Using the spin of an open shell in a 2-RDM bound: 6 electrons in 6 orbitals of triplet cyanoacetylene

Triplet cyanoacetylene (C₃HN, SMILES C#CC#N, with its heavy atoms numbered from the left). It lies in the xy plane. Bond lengths in Å: C1–C2 1.28; C1–H 1.08. We keep 6 electrons in 6 localized ROHF/6-31G orbitals of the triplet, and freeze the other 20. Filled in the mean field: 1 = σ(C1–H), 2 = πz(C1–C2). Half filled: 3 = sp(C1), 4 = sp(C2) + p(N). Empty: 5 = πz*(C1–C2), 6 = σ*(C1–H).

H = Σ h_pq E_pq + ½ Σ (pq|rs)(E_pq E_rs − δ_qr E_ps), where E_pq = a_p†a_q + b_p†b_q, and a and b annihilate up and down electrons. Our bounds are for this finite model, defined by these rounded integrals, with h_pq = h_qp, (pq|rs) = (qp|rs) = (rs|pq) and all others zero. Repulsion integrals under 8 were replaced by their mean field. All energies are in millihartree.
h11 = −2877, h22 = −2398, h33 = −2486, h44 = −1912, h55 = −2171, h66 = −1906, h13 = −29, h14 = 22, h16 = −289, h25 = −203, h34 = −115, h36 = 42, h46 = 49
(11|11) = 691, (11|22) = 366, (11|33) = 478, (11|44) = 245, (11|55) = 413, (11|66) = 638, (22|22) = 458, (22|33) = 402, (22|44) = 378, (22|55) = 469, (22|66) = 361, (33|33) = 620, (33|44) = 279, (33|55) = 444, (33|66) = 465, (44|44) = 480, (44|55) = 383, (44|66) = 253, (55|55) = 504, (55|66) = 404, (66|66) = 643
(12|12) = 20, (13|13) = 45, (14|14) = 10, (15|15) = 34, (16|16) = 148, (23|23) = 19, (24|24) = 15, (25|25) = 138, (26|26) = 11, (35|35) = 29, (36|36) = 35, (45|45) = 16, (46|46) = 16, (56|56) = 19
(11|13) = −18, (11|14) = 39, (11|16) = 28, (11|25) = 116, (11|36) = 30, (11|46) = −44, (22|14) = −15, (22|16) = 71, (22|25) = −16, (22|34) = 13, (22|36) = −25, (22|46) = 14, (33|13) = 49, (33|16) = 104, (33|25) = 108, (33|36) = −21, (33|46) = −10, (44|14) = −28, (44|16) = 28, (44|25) = −95, (44|36) = −24, (44|46) = 42, (55|13) = 12, (55|14) = −12, (55|16) = 89, (55|34) = 10, (55|36) = −21, (55|46) = 14, (66|13) = −27, (66|14) = 36, (66|25) = 104, (66|36) = 23, (66|46) = −46
(12|15) = 25, (12|26) = 12, (12|35) = 11, (12|56) = 17, (13|16) = 28, (13|25) = 13, (13|36) = 12, (14|16) = −18, (14|25) = 15, (14|36) = 11, (14|46) = −10, (15|23) = 10, (15|26) = 16, (15|35) = 17, (15|56) = 22, (16|25) = 39, (16|34) = 9, (16|36) = −32, (16|46) = 19, (23|35) = 20, (24|45) = −14, (25|46) = −26, (26|56) = 13, (35|56) = 8, (36|46) = −8

How cheaply can we narrow the window on the energy E of the lowest triplet, and how much comes from its spin alone? The variational 2-RDM (two-electron reduced density matrix) lower bound, or bootstrap, is a semidefinite program. Its unknowns are the one- and two-body moments (expectation values), and it minimizes ⟨H⟩ under conditions that the true state meets. The moments that it finds, the minimizer, need not be those of any state. They can be taken real, and averaged over spin rotations and the changes of orbitals' signs that leave H unchanged. For an open shell, averaging over rotations makes the program smaller but the bound weaker. We start with the sum rules ⟨N⟩ = 6, ⟨E_pq N⟩ = 6⟨E_pq⟩ and ⟨S²⟩ = 2, and with ⟨O†O⟩ ≥ 0 for every O that removes two electrons (the P condition), adds two (Q) or moves one (G). Our plan from the start is to take the state with Sz = S in place of the average over rotations. In the first step we compare that with some cheap conditions, and then we set a target for the gap. At each later step we try further conditions, going on to larger ones, up to a limit, if none gains much. We shortlist them by their results, and from that list keep the cheapest that meets the target, or else the cheapest that gains at least nine tenths as much as the best.

For orbital 1, say, α1 = a1†a1, β1 = b1†b1, α1′ = 1 − α1, n1 = E11, m1 = 2 − n1, S1 is its spin, and s1 and d1 project on single and double occupation. A configuration lists the number of electrons in each orbital. The upper bound comes from a trial state, here the lowest triplet eigenvector, at −9227.72. Its main configurations, with their weights rounded down, are 221100 92.9%, 201120 3.0%, 211110 2.3%, 021102 0.58%, 111111 0.20%, 210210 0.16%. Numbers are computed in floating point unless they are called proved. Proved bounds are rounded outwards. Unproved energies and gains can be off by 1 in their last digit, as we round them so that they add up. Working uses the printed numbers, an expectation value given without working uses the unrounded moments, and a 0 may be a small number rounded.

Step 1. P, Q and G give −9251.28, which leaves a gap of 23.56. We show a few of the moments, rounded, in units of 10⁻³. We mostly pick ones that differ a lot from the trial state's, or that a test below depends on.
moment | meaning | trial state | minimizer
d5 | πz*(C1–C2) doubly occupied | 31 | 58
m2 | holes in πz(C1–C2) | 92 | 211
S2·S3 | spin correlation of πz(C1–C2) and sp(C1) | −4 | 41
S3·S4 | spin correlation of sp(C1) and orbital 4 | 224 | 45
S3·S5 | spin correlation of sp(C1) and πz*(C1–C2) | −1 | 40
S4·S5 | spin correlation of orbital 4 and πz*(C1–C2) | 1 | 39
E43 | an electron from sp(C1) to orbital 4 | 18 | 238
Against the trial state, the minimizer changes the terms of H that move no electrons by +60.6. Among the others, it saves most on moving an electron from sp(C1) to orbital 4 (−39.1), then an electron from πz(C1–C2) to πz*(C1–C2) (−12.5).

In this step we search separately for inequalities that involve the total spin, and reserve up to two numbered tests for them, even if other kinds of test promise more. To find the other numbered tests, we scan thousands of simple inequalities at the minimizer, and pick a few that it breaks, favouring short ones with a large estimated gain.

(1) While πz*(C1–C2) holds one electron, the other orbitals have spin ½ or 3/2, to make 1 in all. Then S5·S = ½(S² + S5² − (S − S5)²) is 1 or −½. So S5·S ≤ s5.
⟨S5·S⟩ = ⟨¾ s5 + S1·S5 + S2·S5 + S3·S5 + S4·S5 + S5·S6⟩ = ¾(80) + 4 + 7 + 40 + 39 + 0 = 150
⟨s5 − S5·S⟩ = 80 − 150 = −70, which is impossible. The trial state gives 2.9.

(2) Let T = S3 + S4, the spin of sp(C1) and orbital 4, and R = S − T. They must couple to spin 1, so T·S = ½(S² + T² − R²) is 0 if T² = 0, and otherwise has these ranges: T² = ¾, −½ to 1; T² = 2, −1 to 2. So 2 + 4 T² − 5 T·S ≥ 0.
⟨T²⟩ = ⟨¾ s3 + ¾ s4 + 2 S3·S4⟩ = ¾(917) + ¾(916) + 2(45) ≈ 1465
⟨T·R⟩ = ⟨S1·S3 + S2·S3 + S3·S5 + S3·S6 + S1·S4 + S2·S4 + S4·S5 + S4·S6⟩ = 5 + 41 + 40 + 5 + 5 + 43 + 39 + 5 = 183
With T·S = T² + T·R, ⟨2 + 4 T² − 5 T·S⟩ = ⟨2 − T² − 5 T·R⟩ = 2000 − 1465 − 5(183) = −380, which is impossible. The trial state gives 57.

(3) The spin of sp(C1) can couple to πz*(C1–C2) only while that holds one electron, and S3·S5 is −¾ in a singlet and ¼ in a triplet. So S3·S5 ≤ ¼ s5.
⟨¼ s5 − S3·S5⟩ = ¼(80) − 40 = −20, which is impossible. The trial state gives 8.2.

Erdahl's T1 condition is ⟨O†O + OO†⟩ ≥ 0 for any sum O of products of three annihilators. The three-body terms cancel. T2 is like T1, but for products of a creator followed by two annihilators. Braces limit O to some orbitals. Three sets in braces give the orbitals for each of O's three factors. Doublet or quartet limits O to that spin. We can ask that a few orbitals have a positive reduced density matrix, with only the electron numbers and spins that the other orbitals can complete. Its higher moments are new unknowns, shared with any other condition on those orbitals.
A condition's cost is its number of Lagrange multipliers: one for an equation or inequality, and r(r + 1)/2 for each spin block with r rows, which makes 2034 for P, Q and G. Its least eigenvalue is that of its matrix at the current minimizer, in the moments' units, with a row for each distinct product of operators. Its gain is the rise in the bound when we add it and solve again. A density matrix has a row for each allowed state. Higher moments are chosen to make the least eigenvalue as large as possible, even where kept conditions share them.
Instead of averaging over rotations, we can take the member |ψ⟩ of the multiplet with Sz = S. Its up and down moments are then separate unknowns, the sum rules say that N↑ − 4, N↓ − 2 and S₊ = Σ a_p†b_p annihilate it, and each block has one change in Sz instead of one spin.
To search for good orbitals for a type of condition, we estimate the gains of many choices, solve with up to three of the most promising, and list the best. Other candidates may just take the orbitals of a numbered test. In all we solve with 12 conditions, and list 9.
condition | cost | least eigenvalue | gain
(1) alone | 1 | – | 4.11
(1) for every choice of orbitals | 6 | – | 4.72
(2) for every choice of orbitals | 15 | – | 5.45
(3) for every choice of orbitals | 30 | – | 2.65
doublet T1 on {2,3,4,5} | 210 | −34 | 9.52
density matrices of {1,3,6}, {2,3,5} and {2,4,5} | 309 | −3.4 | 10.12
quartet T2 on {1,2,3,5,6}†{1,5,6}{2,5,6} | 465 | −2.4 | 0.34
T1 on {1,2,3,5,6} | 875 | −34 | 11.12
P, Q and G for Sz = S | 5772 | – | 19.74
Taking Sz = S gains most in this table, but we put a low cap on the others' cost. Adding all of T1 instead would gain 18.53 at a cost of 2695. As planned, we take Sz = S from now on, and the gap falls to 3.82. We set a target of 0.7.

Step 2. The unit is now 10⁻⁴.
moment | meaning | trial state | minimizer
m1n5 | holes in σ(C1–H) times electrons in πz*(C1–C2) | 65 | 182
n5n6 | electrons in πz*(C1–C2) times electrons in σ*(C1–H) | 44 | 143
α2 − β2 | spin density of πz(C1–C2) | 261 | 325
α4 − β4 | spin density of orbital 4 | 9746 | 9674
E61² | a pair from σ(C1–H) to σ*(C1–H) | −1574 | −1711

The negative eigenvalues of the whole T1 matrix, over spin orbitals, add up to −710 in those units, with most weight on products of the orbitals 156 (15%), 126 (9%), 136 (6%) and 125 (6%). Those of T2 add up to −2924, led by 2†16 (5%), 5†16 (4%), 1†15 (4%) and 5†25 (3%).

(4) This tests the amplitude for moving two electrons from σ(C1–H) and πz*(C1–C2) to πz(C1–C2) and σ*(C1–H) with the T2 operators u = a5†a1a6, v = b2†a1b1 and w = b1†b5a6, writing (u,v) for ⟨u†v + vu†⟩.
(u,u) = ⟨α1α5′α6 + α1′α5α6′⟩ = ⟨α6 + α1′α5 − α1′α6 − α5α6⟩ = 129 + 41 − 95 − 53 = 22
(v,v) = ⟨α1β1β2′ + α1′β1′β2⟩ = ⟨β2′ + α1′β1′ − α1′β2′ − β1′β2′⟩ = 662 + 94 − 48 − 51 = 657
(w,w) = ⟨β1′β5α6 + β1β5′α6′⟩ = ⟨1 − β1′ − β5 − α6 + β1′β5 + β1′α6 + β5α6⟩ = 10000 − 143 − 335 − 129 + 38 + 122 + 41 = 9594
(u,v) = ⟨a6†b2†b1a5⟩ = −138
(u,w) = ⟨a5†b5†b1a1⟩ = −306
(v,w) = 0
For O = 20u + 4v + w, (O,O) = 400(22) + 16(657) + 9594 + 160(−138) + 40(−306) + 8(0) = −5414, which is impossible. The trial state gives 10186. Mixing in 5414/15600 ≈ 35% of the trial state would repair it, so alone it can close at most that much of the gap.

T2′ extends T2 by letting each of its two squares add its own single annihilators, on any of the same orbitals, to O. Spin-resolved P, Q and G count only the part of O|ψ⟩ whose spin equals its Sz = M ≥ 0. With O′ = [S₊, O] and O″ = [S₊, O′], its squared norm is ⟨O†O⟩ − ⟨O′†O′⟩/(2M + 2) + ⟨O″†O″⟩/(2(2M + 2)(2M + 3)). The Brillouin conditions are ⟨[H, E_pq]⟩ = 0, which holds in any eigenstate.
We solve with 15 conditions, and list 11.
condition | cost | least eigenvalue | gain
(4) alone | 1 | – | 0.04
(4) with any coefficients | 6 | −16 | 0.07
Brillouin conditions | 15 | – | 0.00
T2 on {2,5}†{1,6}{1,6} | 116 | −17 | 0.15
T1 on {1,6}{1,6}{2,5} | 116 | −31 | 0.58
T2 on {1,4} | 116 | −4.8 | 0.00
T1 on {1,2,5,6} | 620 | −31 | 0.99
T2′ on {2,3,5}†{1,6}{1,6} | 662 | −17 | 0.18
spin-resolved P | 906 | −2.6 | 0.04
spin-resolved Q | 906 | −3.6 | 0.04
spin-resolved G | 3960 | −19 | 0.19
Nothing comes from the Brillouin conditions, since P, Q and G are the same in any orbitals, so that no rotation of the minimizer can lower its energy. We keep T1 on {1,2,5,6}, and the gap falls to 2.83.

Step 3.
moment | meaning | trial state | minimizer
m1m2 | holes in σ(C1–H) times holes in πz(C1–C2) | 49 | 142
n5n6 | electrons in πz*(C1–C2) times electrons in σ*(C1–H) | 44 | 139
α3 − β3 | spin density of sp(C1) | 9659 | 9601
α4 − β4 | spin density of orbital 4 | 9746 | 9682
E52E64 | electrons from πz(C1–C2) to πz*(C1–C2) and from orbital 4 to σ*(C1–H) | 313 | 543

The negative eigenvalues of T1 add up to −562, led by 156 (13%), 136 (10%), 126 (8%) and 245 (5%). Those of T2 add up to −2255, led by 2†16 (5%), 5†16 (4%), 1†15 (3%) and 1†12 (3%).

(5) This tests the amplitude for moving two electrons from σ(C1–H) and πz*(C1–C2) to πz(C1–C2) and σ*(C1–H) with the T2 operators u = b2†b1a6, v = a2†a4a6, w = a5†a3a6 and x = b5†a6b6.
(u,u) = ⟨β1β2′α6 + β1′β2α6′⟩ = ⟨β1′ − β1′β2′ − β1′α6 + β2′α6⟩ = 19
(v,v) = ⟨α2′α4α6 + α2α4′α6′⟩ = ⟨1 − α2′ − α4 − α6 + α2′α4 + α2′α6 + α4α6⟩ = 123
(w,w) = ⟨α3α5′α6 + α3′α5α6′⟩ = ⟨α5 − α3α5 + α3α6 − α5α6⟩ = 234
(x,x) = ⟨β5′α6β6 + β5α6′β6′⟩ = ⟨β5 − β5α6 − β5β6 + α6β6⟩ = 367
(u,v) = ⟨a4†b2†b1a2⟩ = −34
(u,w) = ⟨a5†b1†b2a3⟩ = −51
(u,x) = ⟨−b2†b6†b5b1⟩ = 64
(v,w) = ⟨a4†a5†a3a2⟩ = −1
(v,x) = ⟨−a4†b5†b6a2⟩ = 13
(w,x) = ⟨−a5†b6†b5a3⟩ = 0
For O = 10u + 3v + 2w − 2x, (O,O) = 100(19) + 9(123) + 4(234) + 4(367) + 60(−34) + 40(−51) − 40(64) + 12(−1) − 12(13) − 8(0) = −1397, which is impossible. The trial state gives 1665. So alone it can close at most 1397/3062 ≈ 46% of the gap.

We solve with 31 conditions, and list 12. From a long list like this one we also drop some at random, but never the best of all.
condition | cost | least eigenvalue | gain
(5) alone | 1 | – | 0.03
T2 on {1,2} | 116 | 18 | 0.00
T1 on {1,6}{1,6}{2,5} | 116 | 0.10 | 0.00
T2 on {2,5}†{6}{1,3,4,6} | 462 | −24 | 0.25
T1 on {1,3,4,6} | 620 | −16 | 0.60
T1 on {6}{1,2,6}{1,3,4,5,6} | 812 | −20 | 0.51
spin-resolved P | 906 | −5.0 | 0.05
spin-resolved Q | 906 | −5.1 | 0.06
T2 on {1,3,6} | 1422 | −12 | 0.10
T1 on {1,2,3,5,6} | 2660 | −25 | 1.05
spin-resolved G | 3960 | −12 | 0.19
T1 on {1,3,4}{4,5,6}{1,2,4,5,6} | 5034 | −28 | 1.57
The last addition has cut the gain of T1 on {1,6}{1,6}{2,5} from 0.58 to 0.00. We keep T1 on {1,3,4}{4,5,6}{1,2,4,5,6}, and the gap falls to 1.26.

Step 4.
moment | meaning | trial state | minimizer
m1m2 | holes in σ(C1–H) times holes in πz(C1–C2) | 49 | 133
n5n6 | electrons in πz*(C1–C2) times electrons in σ*(C1–H) | 44 | 122
α2 − β2 | spin density of πz(C1–C2) | 261 | 297
α4 − β4 | spin density of orbital 4 | 9746 | 9708
E61E52 | electrons from σ(C1–H) to σ*(C1–H) and from πz(C1–C2) to πz*(C1–C2) | −564 | −619
Against the trial state, the minimizer changes the terms of H that move no electrons by +2.30. Among the others, it saves most on moving two electrons from σ(C1–H) and πz(C1–C2) to πz*(C1–C2) and σ*(C1–H) (−0.58), then an electron from sp(C1) to orbital 4 (−0.44), then a pair from σ(C1–H) to πz*(C1–C2) (−0.38).

The negative eigenvalues of T1 add up to −180, led by 136 (10%), 156 (9%), 225 (7%) and 126 (6%). Those of T2 add up to −814, led by 5†16 (6%), 2†16 (6%), 5†25 (4%) and 1†25 (3%).

We solve with 13 conditions, and list 10.
condition | cost | least eigenvalue | gain
Brillouin conditions | 15 | – | 0.00
spin-resolved Q | 906 | −1.8 | 0.01
spin-resolved P | 906 | −0.56 | 0.00
T2 on {2,5}†{1,6}{1,3,4,6} | 1300 | −8.2 | 0.08
T1 on {1,5}{1,2,3,5}{1,2,5,6} | 1496 | −6.9 | 0.16
T1 on {1,2,3,5,6} | 2660 | −12 | 0.33
spin-resolved G | 3960 | −3.6 | 0.03
all of T1 | 8610 | −17 | 0.84
T2′ on {1,2,5,6} | 9912 | −8.6 | 0.11
T2 on {1,2,3,5,6}†{1,2,5}{1,2,5,6} | 12060 | −12 | 0.19
We keep all of T1, and the gap falls to 0.42.

That meets the target. All three spin-resolved conditions, in place of our additions, would leave 3.54. Leaving out each addition in turn would lose 0.00, 0.00 and 0.84. So T1 on {1,3,4}{4,5,6}{1,2,4,5,6}, the costliest that the target can spare, could now be dropped, which would save 5034 and leave a gap of 0.42. For comparison, P, Q and G for Sz = S would leave 0.03 with all of T2′ at a cost of 109632.

For the conditions that we kept, the Lagrange multipliers write H as a constant plus terms with nonnegative expectation values (a sum-of-squares certificate, too long to print). Rounding them and the trial state, checking in exact arithmetic and rounding the result outwards proves −9228.15 ≤ E ≤ −9227.72.
Evaluating the certificate in the trial state shows where the remaining gap is, rounded so as to add up: 0.01 in P, 0.02 in Q, 0.23 in G and 0.16 in all of T1. The other conditions have under 0.01 each.